Nine pairs in 14 levels of a Dirac cone, with constant pairing

A grain has 14 twofold levels at ε₁, …, ε₁₄ = 0, 0.5, 0.9, 1.5, 2, 2.7, 3.4, 4.4, 5.7, 9.3, 10.7, 11.6, 12.4, 13. With b_i† creating a pair in level i and n_i = b_i†b_i = 0 or 1, H = Σ 2ε_i n_i − Σ G_ij b_i†b_j, where G_ij = 0.3 for all i and j. Bound the lowest energy E of 18 electrons that are all paired (2,002 states).

After allowing for any numerical error, bounds are rounded outwards (lower ones down, upper ones up). Gaps come from the printed numbers.

The best single filling of nine levels gives E ≤ 42.2 − 2.7 = 39.5. Second-order perturbation theory lowers that by 0.3²/7.2 + 0.3²/9.8 + 0.3²/10 + 0.3²/11.8 + … (45 terms) ≈ 0.241, to 39.259, which the bounds below show to be over E. ⟨H⟩ is linear in the positive matrix P_ij = ⟨b_i†b_j⟩ of trace 9, and a single pair's energies are ≥ −0.82, 0.61, 1.53, 2.71, 3.76, …, so E ≥ 9·(−0.82) = −7.38. Yang's cap of 9·6/14 = 27/7 on P's eigenvalues gives E ≥ (27/7)·(−0.82) + (27/7)·0.61 + (9/7)·1.53 ≥ 1.15.

Projected BCS gives E ≤ 39.1905 and diagonalization gives E ≤ 39.1874, a gain of 0.3126 on the single filling, and gaps are shares of that. Minimizing ⟨H⟩ under more and more conditions that every state obeys (⪰ 0 marks a Gram matrix) gives lower bounds:
(1) P ⪰ 0, ⟨n_i⟩ ≤ 1 and Σ⟨n_i⟩ = 9 (105 moments, 40 ms): E ≥ 15.0027, gap 7737%. This optimum has |P(1,2)| = 1.00, above √((1 − ⟨n₁⟩)(1 − ⟨n₂⟩)) = √((1 − 1.00)(1 − 1.00)), which (2) forbids.
(2) Holes, ⟨b_i b_j†⟩ ⪰ 0 (105 moments, 40 ms): E ≥ 39.1850, gap 0.77%.
(3) Positive density matrices for all 91 sets of two levels (196 moments, 0.4 s): E ≥ 39.1850, no gain to these digits.
(4) ⟨n_i n_j⟩ ⪰ 0 and Σ_j ⟨n_i n_j⟩ = 9⟨n_i⟩ (196 moments, 0.2 s): E ≥ 39.1854, gap 0.64%.
(5) The 28 matrices ⟨m b_i†b_j + (1 − m) b_j b_i†⟩ ⪰ 0, with m = n_k or 1 − n_k and i, j ≠ k (196 moments, 0.4 s): E ≥ 39.1854, no gain to these digits.
(6) Both halves of (5) separately, with Σ_(k≠i,j) ⟨n_k b_i†b_j⟩ = 8 P_ij for i ≠ j (1,288 moments, 2 s): E ≥ 39.1861, gap 0.42%.
At (5), dropping (2) gives 39.1766, (3) gives 39.1850 and (4) gives 39.1850.

Some of the moments at some of these optima (uncertified), beside the trial states':
optimum | (1) | (2) | (4) | projected BCS | diagonalization
⟨n₁⟩ | 1.00 | 1.00 | 1.00 | 1.00 | 1.00
⟨n₆⟩ | 1.00 | 1.00 | 1.00 | 1.00 | 1.00
⟨n₇⟩ | 1.00 | 1.00 | 1.00 | 1.00 | 1.00
⟨n₈⟩ | 1.00 | 1.00 | 1.00 | 1.00 | 1.00
⟨n₉⟩ | 0.77 | 0.99 | 0.99 | 0.99 | 0.99
⟨n₁₀⟩ | 0.08 | 0.01 | 0.01 | 0.01 | 0.01
⟨n₁₁⟩ | 0.05 | 0.01 | 0.01 | 0.01 | 0.01
⟨n₁₂⟩ | 0.04 | 0.005 | 0.005 | 0.004 | 0.005
⟨n₁₃⟩ | 0.03 | 0.004 | 0.004 | 0.004 | 0.004
⟨n₁₄⟩ | 0.03 | 0.003 | 0.003 | 0.003 | 0.003
P(9,1) | 0.88 | 0.003 | 0.003 | 0.003 | 0.003
P(9,8) | 0.88 | 0.01 | 0.01 | 0.01 | 0.01
P(9,10) | 0.25 | 0.06 | 0.06 | 0.05 | 0.06
P(9,11) | 0.20 | 0.04 | 0.04 | 0.04 | 0.04
P(9,14) | 0.15 | 0.03 | 0.03 | 0.03 | 0.03
P's top eigenvalue | 9.00 | 1.05 | 1.05 | 1.04 | 1.05

In all, E is 39.1861 to 39.1874, with the lower bound from step (6), whose own certificate isn't printed. Other sectors are bounded by separate runs of step (6) and of the trial states. A single electron added to level 10 blocks it and brings ε = 9.3, for an energy of 48.5807 to 48.5812, while 9 pairs have 39.1861 to 39.1874 and 10 have 57.4415 to 57.4442. The first minus the mean of the other two, an odd–even difference, is 0.2649 to 0.2674, so an unpaired electron in this level costs energy.